Certifying the spin gap of a C₉H₇ radical with two pentagons in the Pariser–Parr–Pople model

The molecule is C₉H₇, with the SMILES [CH2]C1=C2C=CC=C2C=C1. Its nine carbons, numbered in that order, have one π orbital each, and the 10 bonds are 1–2–…–9, 2–9 and 3–7. The Hamiltonian is H = −t Σ hᵢⱼ + U Σ nᵢ↑nᵢ↓ + Σ Vᵢⱼ(nᵢ − 1)(nⱼ − 1), where hᵢⱼ = Σσ (c†ᵢσ cⱼσ + h.c.) hops along a bond. Here t = 2.4 eV and U = 11.26 eV. The geometry is idealized as flat, with bonds of 1.4 Å, regular rings and radial bonds from the rings. The last sum has each pair of atoms once. At r Å apart, Vᵢⱼ is Ohno's form U/√(1 + (Ur/14.4)²) rounded to 0.01 eV, which at the shortest distances gives 7.59 eV at 1.40 Å, 5.54 eV at 2.265 Å and 5.14 eV at 2.49 Å.

For nine π electrons in this finite lattice model, E(S) is the lowest energy with total spin S. Which spin lies lowest, and by how much?

Bounds are rounded outwards (lower ones down, upper ones up). Gaps and percentages come from the rounded numbers.

The Hückel levels are −5.747, −3.677, −2.711, −1.219, −0.834, 1.134, 3.566, 4.511 and 4.977 eV, so nine free electrons leave an open shell, with one in the orbital at −0.834 eV. Atom by atom, the frontier orbital is (0.46, 0.16, 0, −0.46, −0.16, 0.41, 0.30, −0.30, −0.41) at −0.834 eV. The odd ring on atoms 3, 4, 5, 6 and 7 puts the graph outside Lieb's theorem. The table has the first four of the five possible spins.

S | multiplets | free electrons | E(S) ≤ (numerical eigenvector)
1/2 | 8,820 | −27.54 | −19.516
3/2 | 5,760 | −25.19 | −17.941
5/2 | 1,215 | −18.91 | −13.033
7/2 | 80 | −10.72 | −7.390

The trial states suggest Δ = E(3/2) − E(1/2) ≈ 1.575 eV, but a positive lower bound on Δ needs a lower bound on E(3/2) above −19.516 eV. We minimize ⟨H⟩ over moments for which ⟨A†B⟩ is a positive semidefinite matrix, and verify the dual solution in interval arithmetic. The sector enters as ⟨A†Z⟩ = 0 for Z = Σnᵢ − 9 and the total Sᶻ − S and S⁺, which annihilate a multiplet's top state. Rung 0 draws A and B from 1, cᵢσ, nᵢ, nᵢ↑nᵢ↓, cᵢ↑cᵢ↓ and the spins Sᵢ, and each later rung adds a family, all together with adjoints, spin-rotated images and i ↔ j.

rung | added | moments | seconds | E(1/2) ≥ | E(3/2) ≥ | Δ ≥ | Δ ≤
0 | – | 495 and 495 | 0.5 | −27.276 | −25.077 | −5.561 | 9.335
1 | nᵢ↓cᵢ↑ on the 9 atoms | 711 and 711 | 0.8 | −23.387 | −21.478 | −1.962 | 5.446
2 | c†ᵢσ cⱼσ′ and cᵢσ cⱼσ′ on the 10 bonds | 2081 and 2081 | 12 | −21.570 | −19.336 | 0.180 | 3.629
3 | Sᶻᵢcⱼ↑ + S⁻ᵢcⱼ↓ on the 10 bonds | 2889 and 2889 | 26 | −21.064 | −19.069 | 0.447 | 3.123
4 | nᵢcⱼ↑ on the 10 bonds | 4249 and 4249 | 77 | −20.712 | −18.714 | 0.802 | 2.771

Rung 2 is the first to prove Δ > 0, and the last bracket is 125% as wide as the expected gap. For the other spins, rung 0 without the condition on S⁺ gives E(S) ≥ −18.616 eV for all S ≥ 5/2. So the ground state is a doublet, and these bounds put every other spin at least 0.802 eV higher. The differences of each rung's two lower bounds, 1.909, 2.234, 1.995 and 1.998 eV from rung 1 on, are only estimates. At rung 2, a rotation-invariant mixture with only ⟨S²⟩ ≥ 15/4 has 886 moments and gives E(3/2) ≥ −21.516 eV, a loss of 2.180 eV. Keeping Sᶻ = 3/2 but dropping the condition on S⁺ gives −19.342 eV, a loss of 0.006 eV.

Some uncertified moments at rung 4, beside the trial states', are:

moment | S = 1/2, optimum | S = 1/2, trial | S = 3/2, optimum | S = 3/2, trial
⟨Sᶻ₁⟩ | 0.157 | 0.090 | 0.391 | 0.401
⟨Sᶻ₂⟩ | −0.015 | −0.028 | 0.046 | 0.008
⟨Sᶻ₃⟩ | 0.052 | −0.027 | 0.155 | 0.204
⟨Sᶻ₄⟩ | 0.057 | 0.135 | 0.150 | 0.123
⟨Sᶻ₅⟩ | 0.051 | 0.043 | 0.113 | 0.099
⟨Sᶻ₆⟩ | 0.053 | 0.033 | 0.189 | 0.214
⟨Sᶻ₇⟩ | 0.055 | 0.150 | 0.081 | 0.048
⟨Sᶻ₈⟩ | 0.004 | −0.052 | 0.176 | 0.174
⟨h₁₂⟩ | 1.328 | 1.520 | 0.824 | 0.845
⟨h₂₃⟩ | 0.850 | 0.652 | 1.002 | 1.032
⟨h₂₉⟩ | 0.920 | 0.843 | 1.101 | 1.141
⟨h₃₄⟩ | 1.134 | 1.336 | 0.936 | 0.885
⟨h₃₇⟩ | 0.910 | 0.951 | 0.778 | 0.608
⟨h₄₅⟩ | 1.126 | 0.826 | 1.189 | 1.334
⟨h₅₆⟩ | 1.233 | 1.568 | 1.048 | 0.991
⟨h₆₇⟩ | 1.025 | 0.718 | 1.002 | 1.037
electrons per orbital at −3.677 | 1.968 | 1.946 | 1.924 | 1.916
electrons per orbital at −2.711 | 1.909 | 1.862 | 1.798 | 1.896
electrons per orbital at −1.219 | 1.505 | 1.826 | 1.132 | 1.030
electrons per orbital at −0.834 | 1.295 | 1.108 | 1.050 | 1.055
electrons per orbital at 1.134 | 0.240 | 0.162 | 0.932 | 0.984

For the plain Hubbard model on the same graph, in units of t, the first rungs give these lower bounds on Δ.

model | E(1/2) ≤ | E(3/2) ≤ | difference | rung 1 | rung 2
Hubbard, U = 1t | −9.389 | −8.653 | 0.736 | 0.621 | 0.626
Hubbard, U = 2t | −7.643 | −7.073 | 0.570 | 0.195 | 0.239
Hubbard, U = 4t | −5.235 | −4.799 | 0.436 | −0.352 | −0.215